Five particles of charge −1 and four of charge 2 in a parabolic dot, at coupling 0.01

In the 3D continuum and in oscillator units, H = Σ (pᵢ² + rᵢ²)/2 + 0.01Σ qᵢqⱼ/rᵢⱼ, with each pair counted once, q = −1 for five particles and q = 2 for four, and no exchange symmetry imposed. Bound the lowest energy E.

Final and intermediate bounds are rounded outwards (lower ones down, upper ones up). Gaps come from the printed numbers.

1. Hall and Post's identity. Σ pᵢ² = ((Σ pᵢ)² + Σ (pᵢ − pⱼ)²)/9, and the same holds for positions. A pair has r = rᵢⱼ, −i∇ = (pᵢ − pⱼ)/2 and g = (9/2)qᵢqⱼ times the coupling. H is the centre of mass, at 3/2, plus 2/9 of a sum over pairs of h = −∇² + r²/4 + g/r, with g = 0.045 for ten −− pairs, 0.18 for six ++ pairs and −0.09 for 20 +− pairs. Replacing each h by its lowest level bounds E from below. That is an s level, so only s levels count here. At g = 0 the first two are 3/2 and 7/2. In the first, ⟨1/r⟩ = √(2/π), which is between 0.79788 and 0.79789, ⟨r⟩ is twice that, and 1/r has the variance 1 − 2/π < 0.3634.

2. Shared kinetic energy and Bazley. An attraction can take a share t of the kinetic energy, which makes a hydrogen atom at −g²/(4t) and leaves an oscillator scaled by √(1 − t). By Cauchy–Schwarz, a repulsion lifts the lowest level by at least g/⟨r⟩, up to the next s level (Bazley).
g = 0.045: h ≥ 1.5 + min(0.045/(2·0.79789), 2) ≥ 1.528199
g = 0.18: h ≥ 1.5 + min(0.18/(2·0.79789), 2) ≥ 1.612797
g = −0.09: h ≥ 1.5·√0.95 − 0.09²/(4·0.05) ≥ 1.421519
So E ≥ 3/2 + (20/9)·1.528199 + (4/3)·1.612797 + (40/9)·1.421519 ≥ 13.36425.

3. Temple's inequality. In the ground state at g = 0, h has the mean 3/2 + g√(2/π) and the variance g²(1 − 2/π). If the mean is below the second s level, the lowest is at least mean − variance/(second − mean). A repulsion only raises levels, and for an attraction, Weyl's inequality bounds the second s level by the oscillator's second plus the atom's first.
g = 0.045: the second s level is at least 3.5, and the mean is between 1.535904 and 1.535905, so h ≥ 1.535904 − 0.3634·0.045²/(3.5 − 1.535905) ≥ 1.535529.
g = 0.18: the second s level is at least 3.5, and the mean is between 1.643619 and 1.643620, so h ≥ 1.643619 − 0.3634·0.18²/(3.5 − 1.643620) ≥ 1.637276.
g = −0.09: the second s level is at least 3.5·√0.966 − 0.09²/(4·0.034) ≥ 3.380, and the mean is between 1.428190 and 1.428191, so h ≥ 1.428190 − 0.3634·0.09²/(3.380 − 1.428191) ≥ 1.426681.
So E ≥ 3/2 + (20/9)·1.535529 + (4/3)·1.637276 + (40/9)·1.426681 ≥ 13.43612.

4. A squeezed Gaussian. Any state's mean energy bounds E from above. Take the ground state without charges, and multiply the variance of each relative (Jacobi) mode by some u, which makes its energy 0.75(u + 1/u). A pair whose variance is multiplied by s has ⟨1/r⟩ = √(2/π)/√s. A like pair has its group's factor. The variance of a +− pair comes from each particle's offset from its group's centre, with the share (n − 1)/(2n) for a group of n, and the rest from the centres' separation. Take u = 0.996 for the four modes within the negative charges, 1.01 for the three modes within the positive charges and 0.98 for the motion of one sign against the other. A +− pair's variance is then multiplied by 0.4·0.996 + (3/8)·1.01 + 0.225·0.98 = 0.99765.
The relative oscillators give 0.75·(4·(0.996 + 1/0.996) + 3·(1.01 + 1/1.01) + 0.98 + 1/0.98) ≤ 12.000578, and the charges 0.01·√(2/π)·(10/√0.996 + 24/√1.01 − 40/√0.99765) ≤ −0.049039. So E ≤ 3/2 + 12.000578 − 0.049039 ≤ 13.45154.

Result: 13.43612 ≤ E ≤ 13.45154. Relative to the attraction in the free ground state, 20·0.02·√(2/π) ≈ 0.319, the gaps are 27.4% (shared kinetic energy and Bazley) and 4.8% (Temple). So the charges lower the energy from 27/2.

Second case. H = Σ (pᵢ² + rᵢ²)/2 + 0.03Σ qᵢqⱼ/rᵢⱼ, with each pair counted once, q = −1 for five particles and q = 2 for four, and no exchange symmetry imposed.

1. Hall and Post's identity. H is the centre of mass, at 3/2, plus 2/9 of a sum over pairs of h = −∇² + r²/4 + g/r, with g = 0.135 for ten −− pairs, 0.54 for six ++ pairs and −0.27 for 20 +− pairs.

2. Shared kinetic energy and Bazley.
g = 0.135: h ≥ 1.5 + min(0.135/(2·0.79789), 2) ≥ 1.58459
g = 0.54: h ≥ 1.5 + min(0.54/(2·0.79789), 2) ≥ 1.83839
g = −0.27: h ≥ 1.5·√0.85 − 0.27²/(4·0.15) ≥ 1.26143
So E ≥ 3/2 + (20/9)·1.58459 + (4/3)·1.83839 + (40/9)·1.26143 ≥ 13.0788.

3. Temple's inequality.
g = 0.135: the second s level is at least 3.5, and the mean is between 1.60771 and 1.60772, so h ≥ 1.60771 − 0.3634·0.135²/(3.5 − 1.60772) ≥ 1.60421.
g = 0.54: the second s level is at least 3.5, and the mean is between 1.93085 and 1.93086, so h ≥ 1.93085 − 0.3634·0.54²/(3.5 − 1.93086) ≥ 1.86331.
g = −0.27: the second s level is at least 3.5·√0.9 − 0.27²/(4·0.1) ≥ 3.138, and the mean is between 1.28457 and 1.28458, so h ≥ 1.28457 − 0.3634·0.27²/(3.138 − 1.28458) ≥ 1.27027.
So E ≥ 3/2 + (20/9)·1.60421 + (4/3)·1.86331 + (40/9)·1.27027 ≥ 13.1949.

4. A squeezed Gaussian. Take u = 0.99 for the four modes within the negative charges, 1.02 for the three modes within the positive charges and 0.93 for the motion of one sign against the other. A +− pair's variance is then multiplied by 0.4·0.99 + (3/8)·1.02 + 0.225·0.93 = 0.98775.
The relative oscillators give 0.75·(4·(0.99 + 1/0.99) + 3·(1.02 + 1/1.02) + 0.93 + 1/0.93) ≤ 12.00514, and the charges 0.03·√(2/π)·(10/√0.99 + 24/√1.02 − 40/√0.98775) ≤ −0.15399. So E ≤ 3/2 + 12.00514 − 0.15399 ≤ 13.3512.

Result: 13.1949 ≤ E ≤ 13.3512. Relative to the attraction in the free ground state, 20·0.06·√(2/π) ≈ 0.957, the gaps are 28.5% (shared kinetic energy and Bazley) and 16.3% (Temple). So the charges lower the energy from 27/2.

Third case. H = Σ (pᵢ² + rᵢ²)/2 + 0.06Σ qᵢqⱼ/rᵢⱼ, with each pair counted once, q = −1 for five particles and q = 2 for four, and no exchange symmetry imposed.

1. Hall and Post's identity. H is the centre of mass, at 3/2, plus 2/9 of a sum over pairs of h = −∇² + r²/4 + g/r, with g = 0.27 for ten −− pairs, 1.08 for six ++ pairs and −0.54 for 20 +− pairs.

2. Shared kinetic energy and Bazley.
g = 0.27: h ≥ 1.5 + min(0.27/(2·0.79789), 2) ≥ 1.66919
g = 1.08: h ≥ 1.5 + min(1.08/(2·0.79789), 2) ≥ 2.17678
g = −0.54: h ≥ 1.5·√0.7 − 0.54²/(4·0.3) ≥ 1.01199
So E ≥ 3/2 + (20/9)·1.66919 + (4/3)·2.17678 + (40/9)·1.01199 ≥ 12.6094.

3. Temple's inequality.
g = 0.27: the second s level is at least 3.5, and the mean is between 1.71542 and 1.71543, so h ≥ 1.71542 − 0.3634·0.27²/(3.5 − 1.71543) ≥ 1.70057.
g = 1.08: the second s level is at least 3.5, and the mean is between 2.36171 and 2.36172, so h ≥ 2.36171 − 0.3634·1.08²/(3.5 − 2.36172) ≥ 1.98933, and step 2's value stays.
g = −0.54: the second s level is at least 3.5·√0.8 − 0.54²/(4·0.2) ≥ 2.765, and the mean is between 1.06914 and 1.06915, so h ≥ 1.06914 − 0.3634·0.54²/(2.765 − 1.06915) ≥ 1.00665, and step 2's value stays.
So E ≥ 3/2 + (20/9)·1.70057 + (4/3)·2.17678 + (40/9)·1.01199 ≥ 12.6791.

4. A squeezed Gaussian. Take u = 0.98 for the four modes within the negative charges, 1.04 for the three modes within the positive charges and 0.88 for the motion of one sign against the other. A +− pair's variance is then multiplied by 0.4·0.98 + (3/8)·1.04 + 0.225·0.88 = 0.98.
The relative oscillators give 0.75·(4·(0.98 + 1/0.98) + 3·(1.04 + 1/1.04) + 0.88 + 1/0.88) ≤ 12.01696, and the charges 0.06·√(2/π)·(10/√0.98 + 24/√1.04 − 40/√0.98) ≤ −0.32413. So E ≤ 3/2 + 12.01696 − 0.32413 ≤ 13.1929.

Result: 12.6791 ≤ E ≤ 13.1929. Relative to the attraction in the free ground state, 20·0.12·√(2/π) ≈ 1.91, the gaps are 30.5% (shared kinetic energy and Bazley) and 26.9% (Temple). So the charges lower the energy from 27/2.